Positive kernels for the spin-1 chain with Ising couplings 2/(r(r + 1)) and a transverse field

Each site n ∈ ℤ has a spin Sₙ of length 1 (ħ = 1), and

H = Σₙ Σᵣ J(r) SˣₙSˣₙ₊ᵣ + Σₙ [−2 Sᶻₙ],

with J(r) = 2/(r(r + 1)) for every r ≥ 1. Bound the ground-state energy per site, e, with no cut-off on the range.

Bounds are rounded outwards (lower ones down, upper ones up), and each term of a lower bound is rounded down. Gaps and percentages come from the printed numbers.

For a block of ℓ adjacent spins with total spin T, let Q(ℓ) = (Tˣ)² ≥ 0. Summed over positions, it holds each pair at distance r < ℓ with weight 2(ℓ − r), and each (Sˣₙ)² with weight ℓ. Since J = 1, 1/3, 1/6, 1/10, 1/15, 1/21, … is convex, the numbers a(ℓ) = [J(ℓ − 1) − 2J(ℓ) + J(ℓ + 1)]/2 are positive: a(4) = 1/60, a(5) = 1/140, a(6) = 1/280, a(7) = 1/504, …. Per site, the sum of a(ℓ)Q(ℓ) over ℓ ≥ 4 is ½G(0) (Sˣₙ)² + Σᵣ G(r) SˣₙSˣₙ₊ᵣ, where G equals J for r ≥ 3 and continues inwards along a straight line, G(2) = 7/30, G(1) = 3/10 and G(0) = 11/30. G is called a positive kernel because this operator is nonnegative.

Taking that operator out of H leaves J − G = 7/10 at r = 1 and 1/10 at r = 2, the short-range terms, and the self-energy −(11/60) (Sˣₙ)². This is the sum of the translates of

K = (7/20) (Sˣ₁Sˣ₂ + Sˣ₂Sˣ₃) + (1/10) Sˣ₁Sˣ₃ − (2/3) (Sᶻ₁ + Sᶻ₂ + Sᶻ₃) − (11/180) [(Sˣ₁)² + (Sˣ₂)² + (Sˣ₃)²],

and so at least K's lowest level per site. The sectors of K begin at −2.14605 for even parity of the number of steps down from all spins up and −1.740 for odd. So e ≥ −2.1461.

A matrix-product state of bond dimension 24, with blocks of over 49 spins bounded piecewise by Cauchy–Schwarz, gives e ≤ −2.058. It has ⟨Q(4)⟩ = 1.46, ⟨Q(5)⟩ = 1.76, ⟨Q(6)⟩ = 2.06, ⟨Q(7)⟩ = 2.35 and ⟨Q(12)⟩ = 3.83. Its Σ a(ℓ)⟨Q(ℓ)⟩ over 4 ≤ ℓ ≤ 49 is 0.063, which is 72% of the gap from −2.058 down to −2.1461.

Using only blocks with ℓ ≥ 6 gives G(0), …, G(4) ≈ 0.1619, 0.1429, 0.1238, 0.1048, 0.0857, so J − G ≈ 0.8571, 0.2095, 0.0619, 0.0143. Sharing each remaining term unevenly among its copies on five spins gives

K = 0.17 Sˣ₁Sˣ₂ + 0.375 Sˣ₂Sˣ₃ + 0.2571 Sˣ₃Sˣ₄ + 0.055 Sˣ₄Sˣ₅ + 0.075 Sˣ₁Sˣ₃ + 0.0795 Sˣ₂Sˣ₄ + 0.055 Sˣ₃Sˣ₅ + 0.025 Sˣ₁Sˣ₄ + 0.0369 Sˣ₂Sˣ₅ + 0.0143 Sˣ₁Sˣ₅ − 0.025 Sᶻ₁ − 0.76 Sᶻ₂ − Sᶻ₃ − 0.215 Sᶻ₄ + 0.015 (Sˣ₁)² − 0.04 (Sˣ₂)² − 0.066 (Sˣ₃)² + 0.005 (Sˣ₄)² + 0.005 (Sˣ₅)².

The sectors of K begin at −2.0908 for even parity and −2.0908 for odd. So e ≥ −2.0908 − 0.0003 (rounding of the couplings) = −2.0911.

Below, couplings that fit in a cluster are bounded by minimizing over density matrices with equal left and right marginals. The longer ones are each set to their least value, −J(r), or absorbed in a kernel that equals J at those distances. It is the straight line, or an optimized one that may hold any squares of weighted sums of 25 adjacent spins. A gap is the distance to −2.058 as a fraction of |e| ≈ 2.058.

spins | ΣJ beyond the cluster | bond by bond | gap | straight line | gap | optimized | gap | its time
3 | 0.67 | −2.756 | 34% | −2.133 | 3.6% | −2.120 | 3.0% | 0.08 s
4 | 0.50 | −2.579 | 25% | −2.105 | 2.3% | −2.096 | 1.8% | 0.1 s
5 | 0.40 | −2.473 | 20% | −2.090 | 1.6% | −2.084 | 1.3% | 2 s

Altogether −2.084 ≤ e ≤ −2.058. The lower bound comes from the table's optimized entry for five spins, by a separate certificate that is not printed. On five spins the optimized kernel leaves a gap of 0.026, 16 times smaller than the 0.415 from bounding far bonds one by one. The kernels there, and the uncertified means of SˣₙSˣₙ₊ᵣ, are:

r | J | straight-line G | optimized G | mean with the optimized G | in the trial state
0 | – | 0.162 | 0.116 | – | –
1 | 1.0 | 0.143 | 0.101 | −0.116 | −0.121
2 | 0.33 | 0.124 | 0.085 | 0.004 | 0.009
3 | 0.17 | 0.105 | 0.077 | 0.004 | −0.007
4 | 0.10 | 0.086 | 0.075 | −0.116 | −0.001